Error bounds on the spin population of C4 in the phenalenyl radical

The phenalenyl radical, C₁₃H₉, has the SMILES [CH]1C=Cc2cccc3cccc1c23, whose order numbers its heavy atoms. It is held planar, with these (y, z) in Å and their images under y → −y: C1 (−1.21, −2.13), C2 (0, −2.82), C4 (1.24, −0.72), C5 (2.45, 0.02), C6 (2.44, 1.41), C7 (1.24, 2.12), C8 (0, 1.43), C13 (0, 0). Hydrogens lie on the outer bisectors, with C–H = 1.09 Å. Ĥ is the Coulomb Hamiltonian of 7 of its 13 valence π electrons (80 electrons in all are frozen) in 7 orbitals: π₄² π₅² π₆² π₇¹ of Hartree–Fock (ROHF) in 6-31G, and the lowest 3 of the 6 virtual π combinations closest to the STO-3G space. Its rounded integrals define a finite-basis problem, not the continuum one. Energies are in mEh, with totals counted from E(ROHF) = −497.351 Eh. The spin-averaged Fock levels are π₄ −330 (15% each on C1 and C3), π₅ −329 (23% on C8), π₆ −327 (24% each on C13 and C2), π₇ −96 (18% each on C7 and C9), π₈ 217 (25% on C2), π₉ 221 (24% on C8) and π₁₀ 222 (15% each on C12 and C4). Percentages are uncertified weights of orbitals on atoms and, below, of vectors in excitations i → a of the ROHF determinant (only the largest are listed).

ψ is the lowest of 392 ²A₂ states (in C₂v), and A is the spin population of C4, n↑ − n↓ on that atom for the largest S_z, averaged over its C₂v images. Operators are projected on these states. Atomic orbitals are the valence STO-3G functions, projected on all valence π orbitals, inactive ones included, and Löwdin-orthogonalized. Enclose ⟨A⟩ in ψ from the means E, a and standard deviations σ, Δ of Ĥ, A in trial states φ: configuration interaction with at most a given number of unpaired electrons, the seniority. A sharp floor under the second level may be used. Bounds are rounded outwards. Widths are taken from the printed bounds; other table entries, intermediate steps and diagnostics use unrounded values.

As an exception, ratios quoted in the text come from the printed numbers. Bounds on sin θ are rounded up, and the worst-case cos θ down.

The one-electron matrix of n↑ has the rounded eigenvalues 0 (×5), 0.181, 0.2916. Filling the unrounded ones from either end with 4 up spins and 3 down spins gives A₋ = −0.473 ≤ A ≤ A₊ = 0.473. The determinant's Δ² = 0.140² is 72% π₄ → π₁₀ and 25% π₆ → π₈, and its σ² = 179² is 9.9% π₅² → π₉², 9.7% π₄ → π₁₀ and 9.2% π₄ π₆ → π₈ π₁₀. The second ²A₂ level (78% π₄ → π₇), rounded down, is β = 101. A verified Cholesky factorization of Ĥ − β plus a rank-one term proves that only ψ lies below it (this step needs the whole matrix, and is not timed below).

Write ψ = φ cos θ + χ sin θ, with χ ⊥ φ. Any admixture of levels above β adds to the spread of φ's energy, so (Temple, Eckart) tan θ ≤ σ/(β − E), which for seniority 3 is 87.08/(101 + 40.4): at worst, sin θ = 0.525 and cos θ = 0.8511. If B ⪰ 0 has mean b in φ, Cauchy–Schwarz gives ⟨B⟩ ≥ ⟨ψ|B|φ⟩²/b ≥ (b cos θ − Δ sin θ)²/b for a positive bracket (Weinhold). Here a = −0.0411 and Δ = 0.1167. For B = A + 0.473 the bracket is 0.4319×0.8511 − 0.1167×0.525 = 0.3063, so ⟨A⟩ ≥ −0.473 + 0.3063²/0.4319 ≈ −0.256. For B = 0.473 − A the bracket is 0.5141×0.8511 − 0.1167×0.525 = 0.3763, so ⟨A⟩ ≤ 0.473 − 0.3763²/0.5141 ≈ 0.198.

The same steps for each trial state, with the milliseconds taken to find it, give:
φ | dimension | ms | E | σ | a | Δ | sin θ ≤ | lower | upper
ROHF | 1 | <0.1 | 0.0 | 179 | 0.0000 | 0.140 | 0.871 | −0.448 | 0.448
seniority 1 | 60 | 0.7 | −15.2 | 143 | 0.0002 | 0.148 | 0.777 | −0.402 | 0.403
seniority 3 | 288 | 7 | −40.4 | 87.1 | −0.0411 | 0.117 | 0.525 | −0.256 | 0.198
seniority 5 | 378 | 14 | −50.7 | 23.2 | −0.0472 | 0.120 | 0.152 | −0.093 | 0.000

The width at seniority 5 is 194% of 0.0480, the distance from ROHF's 0 to the uncertified true −0.0480.

Diagonalization (uncertified) gives E₀ = −51.22 and ⟨A⟩ = −0.04805, and locates the slack. For some of the trial states, the table compares the bound on sin θ that an exact E₀ would allow with the true value, and then shows what the error χ is made of and how much it changes ⟨A⟩:
φ | E − E₀ | Eckart's √((E − E₀)/(β − E₀)) | true sin θ | χ | unsigned cosine of χ and (A − a)φ | linear term, sin 2θ ⟨χ, Aφ⟩ | ⟨A⟩ − a
seniority 3 | 11 | 0.27 | 0.13 | 93% doubles | 0.23 | −0.0069 | −0.0069
seniority 5 | 0.48 | 0.056 | 0.021 | 96% triples | 0.17 | −0.00086 | −0.00081

At seniority 5, the bound on sin θ is 7.2 times the truth: it allows for an error only 152 above E₀, while the root-mean-square excitation is 1100. For seniority 5, (A − a)φ is 88% singles and χ mainly triples, and taking the two as parallel overstates the linear term 5.9-fold.

With seniority 5's sin θ ≤ 0.152, the same quantity at some other places (* averaged over equivalent places) is bounded too:
place | range | ROHF | a | Δ | lower | upper
C1* | [−0.56, 0.56] | 0.16 | 0.20 | 0.254 | 0.10 | 0.28
C2 | [−0.53, 0.53] | 0 | −0.05 | 0.188 | −0.12 | 0.03
C5* | [−0.56, 0.56] | 0.17 | 0.21 | 0.178 | 0.13 | 0.27
C6* | [−0.53, 0.53] | 0 | −0.05 | 0.142 | −0.10 | 0.01
C7* | [−0.57, 0.57] | 0.18 | 0.21 | 0.227 | 0.12 | 0.29
C8 | [−0.475, 0.475] | 0 | −0.047 | 0.164 | −0.105 | 0.013
C13 | [−0.65, 0.65] | 0 | 0.04 | 0.314 | −0.07 | 0.15